Weighted clusters for a compass-type model on the rhombus-decorated triangular lattice, K = −1

Spins 1/2 with Pauli matrices σ = (X, Y, Z) sit on the infinite triangular lattice with every bond replaced by two paths of two bonds. Its 2D cell has seven sites (A, B1 to B6), and B1(−1,1) is B1 shifted by (−1,1) cells. Each cell's twelve bonds are equivalent, with K = −1: x-bonds A–B1(−1,1), A–B2, A–B3, A–B4, A–B5, A–B6; y-bonds A–B1, A–B2(0,1), A–B3(1,−1), A–B4(−1,0), A–B5(−1,0), A–B6(0,1).
H = Σ K σᵞᵢσᵞⱼ counts each bond once. Here γ is the bond's own axis. Bound the ground-state energy per site, e.

Bounds are rounded outwards (lower ones down, upper ones up). Gaps and percentages come from the printed numbers.

Let k be the mean of ⟨σᵞσᵞ⟩ over the bonds. Then e = −(12/7)k. A symmetry that permutes the bonds' axes permutes X, Y and Z with them, by a rotation that includes time reversal if the permutation is odd. A site's half of its bonds splits by axis into anticommuting sums, with norms (3, 3) at A and (0.5, 0.5) at B1. Their squares add, so e ≥ −(1/7)√(3² + 3²) − (6/7)√(0.5² + 0.5²) ≥ −1.2122.

Any state bounds e from above. These repeat a unit along the given cell vectors, perhaps with commuting or disjoint gates on top, so that interval arithmetic can evaluate them on the infinite lattice.
optimized unit | repeated by | e ≤
seven unentangled spins | (1,0) (0,1) | −0.8571
seven spins with 12 commuting gates exp(−iθSᶻSᶻ), one a bond, in local axes | (1,0) (0,1) | −0.9200
two 14-site clusters | (2,−4) (1,0) | −0.9062
one 16-site, one 11-site and one 1-site cluster joined by four 4-site gates | (2,−2) (1,1) | −0.9243

For Anderson's cluster bound, spread one cell's total coupling, −12 for k, over the matching terms in a cluster, to make an operator W. Averaged over its symmetry copies, ⟨W⟩ = 7e in the ground state, so e ≥ λ/7 for its lowest eigenvalue λ. The weights can be tuned, and other terms added with weights that cancel over equivalent places, since neither changes that average. These are six of 50 clusters tried with tuned weights, each the best trade-off of bound and simplicity in its size range, except IV, picked as a weaker contrast:
I, B1 with its two neighbours and two further sites: B1, A, A(1,−1), B3, B3(2,−2)
II, a hexagon with one of its 27 neighbours: A, B1, A(1,−1), B2(1,0), A(1,0), B4, B5
III, a hexagon with three of its 27 neighbours: A, B1, A(1,−1), B2(1,0), A(1,0), B5, B4, B6(1,0), B3(1,−1)
IV, a square with four of its 20 neighbours and two further sites: A, B2, A(0,−1), B6, B2(0,1), B2(0,−1), B6(0,1), B6(0,−1), A(0,1), A(0,−2)
V, a hexagon with five of its 27 neighbours: A, B1, A(1,−1), B2(1,0), A(1,0), B4, B5, B6(1,0), B3(1,−1), B1(1,−1), B2(1,−1)
VI, a square with eight of its 20 neighbours and two further sites: A, B2, A(0,−1), B6, B1, B1(−1,0), B3(0,−1), B4(−1,0), B4(0,−1), B5(−1,0), B5(0,−1), B3(1,−1), A(−1,0), A(1,−1)

The table has certified lower bounds on e, with the number of free weights in brackets. The gap is from a row's best bound to the best trial state's energy, relative to that energy's magnitude, 0.9243.
cluster | sites | bonds | equal weights | tuned weights | added pair terms | added four-site terms | gap | seconds
I | 5 | 4 | −1.1709 | −1.1429 (1) | −1.1429 (4) | none free | 24% | <0.1
II | 7 | 8 | −1.0875 | −1.0794 (3) | −1.0794 (21) | −1.0754 (174) | 16% | 2
III | 9 | 12 | −1.0385 | none free | none free | none free | 12% | 0.1
IV | 10 | 12 | −1.1155 | −1.0657 (2) | −1.0409 (18) | not run | 13% | 0.4
V | 11 | 14 | −1.0329 | −1.0284 (6) | −1.0226 (51) | not run | 11% | 9
VI | 14 | 20 | −1.0266 | −1.0165 (2) | −1.0064 (21) | not run | 8.9% | 18
On VI, tuned weights close 9.9% of the gap from −1.0266 and added pair terms 9.9%. The 9 sites of III beat the 10 of IV by 0.0024.

Number the sites of VI from 1 to 14. Each row's terms share its weight evenly.
for | terms | equal weight | mean in a ground state of that W | tuned weight
k | 1–2, 1–4, 2–3, 3–4 | −2.4 | 0.492 | −3.5
k | 1–5, 1–8, 1–10, 1–12, 3–6, 3–7, 3–9, 3–11 | −4.8 | 0.676 | −4.2
k | 5–14, 6–13, 7–13, 8–13, 9–14, 10–13, 11–14, 12–14 | −4.8 | 0.575 | −4.3
Equal weights let k be 0.492 on 1–2 but 0.676 on the equivalent 1–5. Tuning gives these two terms the weights −0.88 and −0.53, and both means become 0.593 in a mixture of the tuned W's lowest states. With these rounded weights, interval Cholesky factorization proves W ≥ −7.1152, so e ≥ −1.0165.

That optimum still tells apart operators that the lattice makes equivalent. Added terms equalize the set below, the best of up to four tried, using two of the 19 further free weights.
added terms | mean beforehand | weight
X₂X₄, Y₂Y₄ | 0.674 | 0.5
X₅X₁₂, X₈X₁₀, Y₆Y₇, Y₉Y₁₁ | 0.548 | −1.5
X₆X₇, X₉X₁₁, Y₅Y₁₂, Y₈Y₁₀ | 0.600 | 1
The three earlier weights are now −5, −6.1, −0.9. With this rounding, W ≥ −7.0444, so e ≥ −1.0064, a gain of 0.0101.

So −1.0064 ≤ e ≤ −0.9243, which is 0.0672 to 0.1493 below the unentangled state's −0.8571.